An infinite planar polyene chain of BCl, with a cell of 5.2 bohr and model ions

The chain runs along x with period a = 5.2 bohr, and each cell holds B at (0, 0.75, 0), (1/2, −0.75, 0) and Cl at (0, 4.25, 0), (1/2, −4.25, 0), given as (x/a, y, z) with y and z in bohr. The atoms are clamped model ions, with Z = 3, r_c = 0.9 for B, and Z = 7, r_c = 0.74 for Cl. They repel as point charges, and attract an electron by −Z[erf(2r/r_c + 2) + erf(2r/r_c − 2)]/2r. Electrons, N = 20 per cell, move in all of three-dimensional space with kinetic energy p²/2 and repulsion 1/r (atomic units). Bound the ground-state energy per cell, e, in the limit of long periodic supercells.

Bounds are rounded outwards (lower ones down, upper ones up). Gaps and percentages come from the printed numbers.

From below. Replace the repulsion by erf(r/s)/r with s = 1.3, which is smaller and has a positive Fourier transform. Its energy then lies above its tangent at any reference charge (Onsager). Neutralize each ion by Gaussian clouds ∝ exp(−r²/w²), with the charges B 1.6 (w = 1.8) + 1.4 (w = 2.4); Cl 7 (w = 1.5). The electrons become independent, and a cloud of charge q adds q erf(r/√(w² + s²))/r to its ion's potential, which makes it short-ranged:

r | 0.4 | 0.8 | 2 | 4
B | 0.94 | −0.071 | −0.37 | −0.018
Cl | 2.2 | −1.4 | −0.54 | −0.0077

The constants per cell are −N/(s√π) = −8.680 for the electrons' self-energy, −25.388 for the clouds', and 2.448 from the leftover repulsions Σqq′ erfc(d/√(w² + w′² + s²))/d between sites at distance d. They come from these pairs, at unrounded d:

pair | d | number per cell | energy
B–B | 3.002 | 2 | 1.131
B–Cl | 3.500 | 2 | 1.041
B–B | 5.200 | 2 | 0.085
Cl–Cl | 5.200 | 2 | 0.059
B–Cl | 5.636 | 4 | 0.096
others | – | – | 0.036

Neumann walls can only lower the levels, so cut space at a centred tube of cross-section 18 × 11. Outside it the potential exceeds −0.0029, so nothing there lies below the Fermi level, −0.0354. Each screened ion's potential is negative from the walls on, so adding its mirror images lowers the potential inside and makes it periodic. Those bands are certified with 4362 cosine and plane waves, where a Schur complement for the others costs 0.017, and on 21 k-points, where concavity in k costs 0.0083. With both allowances they sum to at least −6.690, and the occupied ones, with all but the farthest waves' part of that complement, are:

band | parity | near k = 0 | sampled range | electrons | energy
1 | even in z | −0.799 | −0.799 to −0.754 | 2 | −1.556
2 | even in z | −0.792 | −0.792 to −0.754 | 2 | −1.547
3 | even in z | −0.507 | −0.507 to −0.369 | 2 | −0.916
4 | even in z | −0.313 | −0.369 to −0.290 | 2 | −0.623
5 | even in z | −0.204 | −0.276 to −0.202 | 2 | −0.464
6 | even in z | −0.064 | −0.276 to −0.064 | 2 | −0.381
7 | odd in z | −0.222 | −0.222 to −0.151 | 2 | −0.381
8 | odd in z | −0.201 | −0.201 to −0.151 | 2 | −0.353
9 | even in z | −0.053 | −0.173 to −0.053 | 2 | −0.267
10 | even in z | 0.024 | −0.173 to 0.037 | 1.24 | −0.150
11 | odd in z | −0.062 | −0.062 to 0.080 | 0.76 | −0.042
The energies total −6.680. Concavity, the farthest waves and rounding take off another 0.010.

From above. Take Bloch orbitals that vanish on the walls (3901 waves, periodic parts frozen around each of 7 k-points). Confining the electric field to the tube can only raise its energy (Thomson), which bounds the electrostatics by an Ewald sum over mirror images, whose cores only repel. The freezing damps exchange at separation r by no more than a factor 1 − (r/20)², and what lies beyond is negative and dropped.

trial state | kinetic | ions and Hartree ≤ | exchange ≤ | e ≤ | time
unpolarized | 12.299 | −37.405 | −6.664 | −31.77 | 14 s

The lower bound depends on the clouds as follows, each with its own s. The sums list the three constants in the order above, and gaps are relative to the trial state's exchange energy.

clouds | s | constants + bands | e ≥ | gap to −31.77, over 6.664 | time
points (w = 0) | 2.1 | −5.373 − 31.165 + 0.493 − 7.080 | −43.13 | 170% | 18 s
B 3 (w = 2); Cl 7 (w = 1.5) | 1.3 | −8.680 − 25.486 + 2.198 − 6.342 | −38.31 | 98% | 19 s
B 1.6 (w = 1.8) + 1.4 (w = 2.4); Cl 7 (w = 1.5) | 1.3 | −8.680 − 25.388 + 2.448 − 6.690 | −38.31 | 98% | 19 s

At fixed clouds, s trades two losses, measured here in the best trial state: the dropped repulsion erfc(r/s)/r, mirror images included, and the energy of the density's fluctuations about its mean.

s | dropped repulsion | fluctuations | constants + bands | e ≥
0.59 | 0.548 | 12.9 | −19.125 − 28.512 + 1.838 − 1.798 | −47.60
0.91 | 1.32 | 6.72 | −12.400 − 27.264 + 2.049 − 3.046 | −40.67
1.3 | 2.69 | 3.65 | −8.680 − 25.388 + 2.448 − 6.690 | −38.31
1.6 | 4.02 | 2.48 | −7.052 − 23.846 + 2.879 − 10.675 | −38.70
2 | 6.08 | 1.60 | −5.642 − 21.820 + 3.641 − 16.565 | −40.39

The walls can also be moved in. The spreads are the electrons' uncertified rms y and z.

tube | potential outside ≥ | e ≥ (Neumann) | spread | e ≤ (Dirichlet) | spread
14 × 7 | −0.14 | −38.81 | some at the floor | −31.23 | 3.73, 1.11
16 × 9 | −0.021 | −38.37 | 3.80, 1.25 | −31.69 | 3.78, 1.21
18 × 11 | −0.0029 | −38.31 | 3.78, 1.22 | −31.77 | 3.79, 1.24

So −38.31 ≤ e ≤ −31.77, a gap of 0.327 per electron. Per cell it is 98% of the trial exchange energy and 21% of the upper bound's size. Narrowing the tube to 14 × 7 costs 0.50 below and 0.54 above, and there the proved floor outside, which is not sharp, limits the Fermi level. At s = 1.3 the two losses make up 41.1% and 55.8% of the gap, and the band sum's allowances 0.4%, which leaves 2.7% for the rest.